Ground-state bootstrap of a soft mode with two components

On the whole of ℝ², with ħ = 1, H = ½(p_x² + p_y²) + V and
  V = 0.25(x² + y²) + 0.25(x² + y²)² + 0.1(x² + y²)³ + 0.5x + 2xy.
Bound the ground energy E₀ on both sides.

Bounds, including derived ones, are rounded outwards (lower ones down, upper ones up). Widths, growth factors and percentages come from the printed numbers.

Expanded, V = 0.1x⁶ + 0.3x⁴y² + 0.3x²y⁴ + 0.1y⁶ + 0.25x⁴ + 0.5x²y² + 0.25y⁴ + 0.25x² + 2xy + 0.25y² + 0.5x. The partial derivatives of V are
  V_x = 0.6x⁵ + 1.2x³y² + 0.6xy⁴ + x³ + xy² + 0.5x + 2y + 0.5
  V_y = 0.6x⁴y + 1.2x²y³ + 0.6y⁵ + x²y + y³ + 2x + 0.5y
Stationarity, ⟨[H, O]⟩ = 0, gives
  O = xp_x: ⟨p_x²⟩ = 0.6⟨x⁶⟩ + 1.2⟨x⁴y²⟩ + 0.6⟨x²y⁴⟩ + ⟨x⁴⟩ + ⟨x²y²⟩ + 0.5⟨x²⟩ + 2⟨xy⟩ + 0.5⟨x⟩
  O = yp_y: ⟨p_y²⟩ = 0.6⟨x⁴y²⟩ + 1.2⟨x²y⁴⟩ + 0.6⟨y⁶⟩ + ⟨x²y²⟩ + ⟨y⁴⟩ + 2⟨xy⟩ + 0.5⟨y²⟩
  O = p_x: 0.6⟨x⁵⟩ + 1.2⟨x³y²⟩ + 0.6⟨xy⁴⟩ + ⟨x³⟩ + ⟨xy²⟩ + 0.5⟨x⟩ + 2⟨y⟩ + 0.5 = 0
  O = p_y: 0.6⟨x⁴y⟩ + 1.2⟨x²y³⟩ + 0.6⟨y⁵⟩ + ⟨x²y⟩ + ⟨y³⟩ + 2⟨x⟩ + 0.5⟨y⟩ = 0
So E₀ = ⟨ε⟩, with ε = 0.4x⁶ + 1.2x⁴y² + 1.2x²y⁴ + 0.4y⁶ + 0.75x⁴ + 1.5x²y² + 0.75y⁴ + 0.5x² + 4xy + 0.5y² + 0.75x.

Every state has ⟨O†O⟩ ≥ 0, and the ground state also has ⟨O†[H, O]⟩ ≥ 0, as O cannot lower its energy. For O = ∂_x + W, with a polynomial W, these are ⟨P⟩ ≥ 0 and ⟨N⟩ ≥ 0, where
  P = xV_x + W² − W_x, N = ½V_xx − 2WV_x + 0.5|∇W|², and likewise in the other variables.

From below:
  O = ∂_x + 0.38 + 1.17x + 0.632y − 0.072x² + 0.117xy − 0.068y² + 0.329x³ − 0.103x²y + 0.321xy² − 0.022y³: P₁ = 0.708241x⁶ − 0.067774x⁵y + 1.421827x⁴y² − 0.080602x³y³ + 0.707573x²y⁴ − 0.014124xy⁵ + 0.000484y⁶ − 0.047376x⁵ + 0.091818x⁴y − 0.11507x³y² + 0.09229x²y³ − 0.048804xy⁴ + 0.002992y⁵ + 1.775044x⁴ + 0.157988x³y + 1.644429x²y² + 0.338352xy³ − 0.023184y⁴ + 0.08156x³ + 0.104492x²y + 0.232728xy² − 0.102672y³ + 0.82718x² + 3.7738xy + 0.026744y² + 1.5332x + 0.36332y − 1.0256
  O = ∂_y − 0.104 + 0.678x + 1.16y − 0.015x² − 0.079xy + 0.045y² − 0.074x³ + 0.346x²y − 0.148xy² + 0.319y³: P₂ = 0.005476x⁶ − 0.051208x⁵y + 0.74162x⁴y² − 0.149628x³y³ + 1.442652x²y⁴ − 0.094424xy⁵ + 0.701761y⁶ + 0.00222x⁵ + 0.001312x⁴y − 0.056888x³y² + 0.044954x²y³ − 0.063722xy⁴ + 0.02871y⁵ − 0.100119x⁴ + 0.299866x³y + 1.606923x²y² + 0.082094xy³ + 1.742105y⁴ − 0.004948x³ − 0.213892x²y − 0.091476xy² + 0.038048y³ + 0.116804x² + 3.885392xy + 0.87924y² − 0.062024x − 0.33128y − 1.149184
  ε − 0.499P₁ − 0.5P₂ = 0.043849741x⁶ + 0.059423226x⁵y + 0.119698327x⁴y² + 0.115034398x³y³ + 0.125595073x²y⁴ + 0.054259876xy⁵ + 0.048877984y⁶ + 0.022530624x⁵ − 0.046473182x⁴y + 0.08586393x³y² − 0.06852971x²y³ + 0.056214196xy⁴ − 0.015848008y⁵ − 0.085687456x⁴ − 0.228769012x³y − 0.124031571x²y² − 0.209884648xy³ − 0.109483684y⁴ − 0.03822444x³ + 0.054804492x²y − 0.070393272xy² + 0.032209328y³ + 0.02883518x² + 0.1741778xy + 0.047034744y² + 0.0159452x − 0.01565668y + 1.0863664
This is 1.068 plus a sum of squares, whose exact Gram matrix has size 10.
Hence E₀ ≥ 1.068.

From above:
  O = ∂_x + 2.3x + 0.1y: N₃ = −2.76x⁶ − 0.12x⁵y − 5.52x⁴y² − 0.24x³y³ − 2.76x²y⁴ − 0.12xy⁵ − 3.1x⁴ − 0.2x³y − 2.8x²y² − 0.2xy³ + 0.3y⁴ − 0.8x² − 9.3xy + 0.1y² − 2.3x − 0.1y + 2.9
  O = ∂_y + 0.1x + 2.4y: N₄ = −0.12x⁵y − 2.88x⁴y² − 0.24x³y³ − 5.76x²y⁴ − 0.12xy⁵ − 2.88y⁶ + 0.3x⁴ − 0.2x³y − 3x²y² − 0.2xy³ − 3.3y⁴ + 0.1x² − 9.7xy − 0.9y² + 3.135
  −ε − 0.21N₃ − 0.19N₄ + 0.12V_x − 0.07V_y = 0.1796x⁶ + 0.048x⁵y + 0.5064x⁴y² + 0.096x³y³ + 0.474x²y⁴ + 0.048xy⁵ + 0.1472y⁶ + 0.072x⁵ − 0.042x⁴y + 0.144x³y² − 0.084x²y³ + 0.072xy⁴ − 0.042y⁵ − 0.156x⁴ + 0.08x³y − 0.342x²y² + 0.08xy³ − 0.186y⁴ + 0.12x³ − 0.07x²y + 0.12xy² − 0.07y³ − 0.351x² − 0.204xy − 0.35y² − 0.347x + 0.226y − 1.14465
This is −1.7 plus a sum of squares, whose exact Gram matrix has size 9.
Hence E₀ ≤ 1.7.

Give weight 1 to x and y and weight 3 to each momentum. Both conditions, for all O up to a total weight, and stationarity, for products of two such O, form a semidefinite program in the moments. Its least and greatest ⟨H⟩ bound E₀, and its duals are checked exactly. The width between the bounds is relative to the zero-point energy, E₀ − min V ≈ 1.87.

constraints | free moments | lower | upper | width | seconds
⟨V⟩ with position moments only | 27 | −0.7747 | none | — | 0.01
weight 3, without ⟨O†[H, O]⟩ ≥ 0 | 24 | 1.070 | none | — | 0.03
weight 3 (12 operators) | 33 | 1.070 | 1.42 | 0.19 | 0.05
weight 4 (21 operators) | 60 | 1.0911 | 1.0983 | 0.0039 | 0.2
weight 5 (33 operators) | 94 | 1.09423 | 1.09477 | 2.9×10⁻⁴ | 1
weight 6 (51 operators) | 126 | 1.0944523 | 1.0944604 | 4.3×10⁻⁶ | 4
weight 7 (75 operators) | 177 | 1.09445396 | 1.09445397 | 5.3×10⁻⁹ | 20

Trial states give E₀ ≤ 1.182 (Hartree product) and E₀ ≤ 1.09445397 (44 oscillator states a variable). The bootstrap's upper bound passes the first at weight 4.

With constraints left out at weight 4, each bound's distance from the opposite end of the best interval, [1.09445396, 1.09445397], grows by the factor in brackets:

restriction | lower | upper
no O above weight 3 mixes variables | 1.079 (×4.6) | 1.31 (×56)
⟨O†[H, O]⟩ ≥ 0 only to weight 3, stationarity kept | 1.0862 (×2.5) | 1.0994 (×1.3)
⟨O†O⟩ only to weight 3 | 1.073 (×6.4) | 1.40 (×79)
no O of weight 4 acts on x | 1.076 (×5.5) | 1.37 (×72)
no O of weight 4 acts on y | 1.078 (×4.9) | 1.37 (×72)

The same constraints bound other means. The further columns are uncertified.

mean of | certified at weight 4 | a loose optimum at weight 3, without ⟨O†[H, O]⟩ ≥ 0 | Hartree product state
x | [−0.268, −0.250] | −0.25 | −0.33
y | [0.142, 0.160] | 0.15 | 0.22
x² | [0.385, 0.397] | 0.42 | 0.38
y² | [0.346, 0.359] | 0.39 | 0.33
xy | [−0.142, −0.128] | −0.17 | −0.073
x⁴ | [0.380, 0.392] | 0.40 | 0.37
p_x² | [0.8894, 0.8993] | 0.90 | 0.93

The variance of y is at least 0.32, so the dipole sum rule makes its polarizability at least 4 × 0.32² ≥ 0.409. A Gaussian with variances 0.27 and 0.28, centred at (−0.3, 0.19), gives E₀ ≤ 1.215, above the best upper bound by 6.4% of the zero-point energy. The harmonic approximation min V + ½Σω, with min V ≈ −0.775 and ω ≈ 2.06, 2.36, gives 1.435, which is provably too high.